Beyond T2 with three-electron density matrices: 1,2-dioxetanone (C₂H₂O₃) with C1–C2 at 1.7 Å, (8e, 7o)

The model geometry is Cs, with these bond lengths in Å: C1–O1 1.18; C1–C2 1.51; C1–O3 1.37; C2–O2 1.44; O2–O3 1.42; C2–H1, C2–H2 1.09. Angles: O2–C2–C1 86°, O1–C1–C2 140°, H1–C2–C1 116°. Dihedrals: H1–C2–C1–O3 113°, O2–C2–C1–O3 0°, O1–C1–C2–O2 180°. From there C1–C2 is set to 1.7 Å, with the other exactly given coordinates fixed. H is the Coulomb Hamiltonian of 8 electrons in the 7 natural orbitals of a ¹A′ CASSCF/6-31G solution, with 15 inner orbitals (13 a′, 2 a″) kept full. This finite model is defined by its integrals in double precision, and its lower bounds say nothing about the continuum.

Orbitals (Cs labels; main atomic weights):
1 (a″): mixed; O3 2p 72%, O2 2p 11%
2 (a′): σ(C2–O2); O2 2p 53%, C2 2p 28%
3 (a′): σ(C1–C2); C2 2p 43%, C1 2p 25%, C1 2s 15%
4 (a″): π(C1–O1); O1 2p 67%, C1 2p 30%
5 (a″): π*(C1–O1); C1 2p 58%, O1 2p 32%
6 (a′): σ*(C1–C2); C2 2p 35%, C1 2p 25%, C1 2s 20%
7 (a′): σ*(C2–O2); C2 2p 49%, O2 2p 27%

The determinant Φ with occupations |2222000⟩ lies at −301.1659 hartree. E is H's lowest singlet eigenvalue, in millihartree (mEh) from there, and −E will be called the correlation energy. How much of the gap that the two-electron conditions leave do the four three-electron conditions close, and which of them matter?

Energy bounds are rounded outwards (lower ones down, upper ones up). The gaps and percentages that follow come from the printed numbers.

⟨H⟩ is linear in the one- and two-electron density matrices (the moments), so its minimum under conditions that every state obeys is a lower bound, here certified in interval arithmetic. The minimizing moments are called the optimum. With annihilators a, occupations n = a†a and their total N, ⟨B†B⟩ ≥ 0 for any linear combination B of monomials aa (D), a†a† (Q) or a†a (G). For aaa (T1) or a†aa (T2), the three-electron terms cancel in ⟨B†B + BB†⟩ ≥ 0. The moments are spin-invariant, and obey the sum rules ⟨X(N − 8)⟩ = ⟨XS_z⟩ = 0 for X = 1 or a†a.

Full CI (254 ¹A′ functions) gives a state Ψ with the leading weights |2222000⟩ 0.932, |2220200⟩ 0.032, |2202020⟩ 0.012, |2022002⟩ 0.0076, |2112002⟩ 0.0041, |2112020⟩ 0.0030. Ψ proves E ≤ −86.9660 and is numerically exact, so a lower bound's gap to that is its own slack. With two-electron moments alone:
conditions | E ≥ | gap | gap over −E | seconds
DQG | −91.57 | 4.604 | 5.3% | 0.3
DQG+T1 | −88.030 | 1.064 | 1.2% | 0.6
DQG+T1+T2 | −87.0473 | 0.0813 | 0.093% | 3.5

T1 and T2 each ask only that a sum of two squares be positive. With three-electron moments as further unknowns, each square can be held positive alone: ⟨B†B⟩ ≥ 0 for B of type aaa (D3) and a†a†a† (Q3), which add up to T1, and a†aa (E3) and a†a†a (F3), which add up to T2. The sum rules, now also with X = a†a†aa, tie the 56 electron triples to the 28 pairs. The unknowns grow from 353 to 3,871, and the new conditions are matrices of these sizes, by spatial symmetry.
operators | a′ | a″
D3, Q3, spin 1/2 | 56 | 56
D3, Q3, spin 3/2 | 16 | 19
E3, F3, spin 1/2 | 172 | 171
E3, F3, spin 3/2 | 72 | 75

Each line below adds some of them to DQG+T1+T2. An eigenvalue is the least value of a condition's mean square over B with coefficients of norm 1, and the last column has those below −10⁻⁵ of the conditions left out, at the optimum found. That optimum is uncertified. Its three-electron moments do not enter ⟨H⟩ and need not be unique, so one violated inequality can sometimes be mended at no cost, even where the whole condition cannot.
added | E ≥ | gap over −E | share of the DQG+T1+T2 gap closed | seconds | eigenvalues
D3 and Q3 | −87.0463 | 0.092% | 1.2% | 64 | E3 −0.0012, F3 −0.0013
E3 | −86.9870 | 0.024% | 74% | 78 | Q3 −0.00036, F3 −0.00051
F3 | −86.9749 | 0.010% | 89% | 80 | D3 −0.00037, E3 −0.00050
E3 and F3 | −86.9685 | 0.0029% | 97% | 95 | –
all four | −86.9682 | 0.0025% | 97% | 99 | –

With D3 and Q3, the optimum violates F3, for example on orbitals 2 [σ(C2–O2)], 3 [σ(C1–C2)], 4 [π(C1–O1)], 5 [π*(C1–O1)], 6 [σ*(C1–C2)] and 7 [σ*(C2–O2)]. Take B₁ = a†₅↓a†₇↑a₄↓, B₂ = a†₄↑a†₇↑a₅↑ and B₃ = a†₂↑a†₃↑a₆↑.
rounded mean of | Ψ | optimum
B₁†B₁ = n₄↓(1−n₅↓)(1−n₇↑) = n₄↓ − n₄↓n₅↓ − n₄↓n₇↑ + n₄↓n₅↓n₇↑ | 0.94984 | 0.94975
B₂†B₂ = (1−n₄↑)n₅↑(1−n₇↑) | 0.03323 | 0.03330
B₃†B₃ = (1−n₂↑)(1−n₃↑)n₆↑ | 0.00041 | 0.00039
B₁†B₂ = (1−n₇↑)a†₄↑a†₄↓a₅↓a₅↑ | −0.17655 | −0.17654
B₁†B₃ = a†₄↓a₇↑a₅↓a†₂↑a†₃↑a₆↑ = −a†₂↑a†₃↑a†₄↓a₇↑a₆↑a₅↓ | −0.00008 | −0.00009
B₂†B₃ = a†₅↑a₇↑a₄↑a†₂↑a†₃↑a₆↑ = −a†₂↑a†₃↑a†₅↑a₇↑a₆↑a₄↑ | −0.00003 | −0.00072
For B = B₁ + 5B₂ + 5B₃, the last column gives ⟨B†B⟩ = 0.94975 + 25×0.03330 + 25×0.00039 − 10×0.17654 − 10×0.00009 − 50×0.00072 = −0.01030, against 0.02304 in Ψ. T2 lets this pass, because the optimum's ⟨BB†⟩ is about 25, which makes up for it. Imposing this 3×3 block alone gains next to nothing.

With E3, the optimum violates F3, for example on orbitals 1 [mixed], 2 [σ(C2–O2)] and 4 [π(C1–O1)]. Take B₁ = a†₁↑a†₂↓a₄↓ and B₂ = a†₁↑a†₄↑a₂↑.
rounded mean of | Ψ | optimum
B₁†B₁ = (1−n₁↑)(1−n₂↓)n₄↓ = n₄↓ − n₁↑n₄↓ − n₂↓n₄↓ + n₁↑n₂↓n₄↓ | 0.000085 | 0.000066
B₂†B₂ = (1−n₁↑)n₂↑(1−n₄↑) | 0.000003 | −0.000008
B₁†B₂ = (1−n₁↑)a†₄↑a†₄↓a₂↓a₂↑ | 0.000001 | −0.000065
The last column's −0.000008 for B₂ is already impossible, and the cross term makes it worse. For B = B₁ + B₂, ⟨B†B⟩ = 0.000066 − 0.000008 − 2×0.000065 = −0.000072, against 0.000090 in Ψ. T2 lets this pass, because the optimum's ⟨BB†⟩ is about 0.048, which makes up for it. Imposing this 2×2 block alone gains next to nothing.

With F3, the optimum violates E3, for example on orbitals 2 [σ(C2–O2)], 3 [σ(C1–C2)], 5 [π*(C1–O1)], 6 [σ*(C1–C2)] and 7 [σ*(C2–O2)]. Take B₁ = a†₅↓a₂↓a₂↑, B₂ = a†₅↓a₃↓a₃↑, B₃ = a†₅↓a₆↓a₆↑ and B₄ = a†₅↓a₇↓a₇↑.
rounded mean of | Ψ | optimum
B₁†B₁ = n₂↑n₂↓(1−n₅↓) = n₂↑n₂↓ − n₂↑n₂↓n₅↓ | 0.94726 | 0.94725
B₂†B₂ = n₃↑n₃↓(1−n₅↓) | 0.94186 | 0.94184
B₃†B₃ = (1−n₅↓)n₆↑n₆↓ | 0.01565 | 0.01565
B₄†B₄ = (1−n₅↓)n₇↑n₇↓ | 0.01294 | 0.01294
B₁†B₂ = (1−n₅↓)a†₂↑a†₂↓a₃↓a₃↑ | 0.00418 | 0.00419
B₁†B₃ = (1−n₅↓)a†₂↑a†₂↓a₆↓a₆↑ | −0.02097 | −0.02097
B₁†B₄ = (1−n₅↓)a†₂↑a†₂↓a₇↓a₇↑ | −0.08583 | −0.08585
B₂†B₃ = (1−n₅↓)a†₃↑a†₃↓a₆↓a₆↑ | −0.10671 | −0.10673
B₂†B₄ = (1−n₅↓)a†₃↑a†₃↓a₇↓a₇↑ | −0.03121 | −0.03124
B₃†B₄ = (1−n₅↓)a†₆↑a†₆↓a₇↓a₇↑ | 0.00185 | 0.00174
For B = 2B₁ + 3B₂ + 21B₃ + 18B₄, the last column gives ⟨B†B⟩ = 4×0.94725 + 9×0.94184 + 441×0.01565 + 324×0.01294 + 12×0.00419 − 84×0.02097 − 72×0.08585 − 126×0.10673 − 108×0.03124 + 756×0.00174 = −0.03909, against 0.05137 in Ψ. T2 lets this pass, because the optimum's ⟨BB†⟩ is about 25, which makes up for it. Imposing this 4×4 block alone gains next to nothing.

The optima can be compared with Ψ. In this selection, n with no arrow counts both spins, and S is an orbital's spin.
rounded mean of | Ψ | all four | DQG+T1+T2 | DQG
n₁ | 1.998 | 1.998 | 1.997 | 1.996
n₂ | 1.972 | 1.972 | 1.972 | 1.969
n₃ | 1.961 | 1.961 | 1.960 | 1.959
n₄ | 1.932 | 1.932 | 1.932 | 1.928
n₅ | 0.071 | 0.071 | 0.071 | 0.074
n₆ | 0.038 | 0.038 | 0.038 | 0.040
n₇ | 0.030 | 0.030 | 0.030 | 0.033
a†₅↑a†₅↓a₄↓a₄↑ | −0.179 | −0.179 | −0.179 | −0.183
a†₆↑a†₆↓a₃↓a₃↑ | −0.111 | −0.111 | −0.111 | −0.115
a†₇↑a†₇↓a₂↓a₂↑ | −0.089 | −0.089 | −0.089 | −0.091
S₂·S₃ | −0.005 | −0.005 | −0.005 | −0.005

So −86.9682 ≤ E ≤ −86.9660. The three-electron conditions divide the gap by about 0.0813/0.0022 = 37, for 28 times the run time.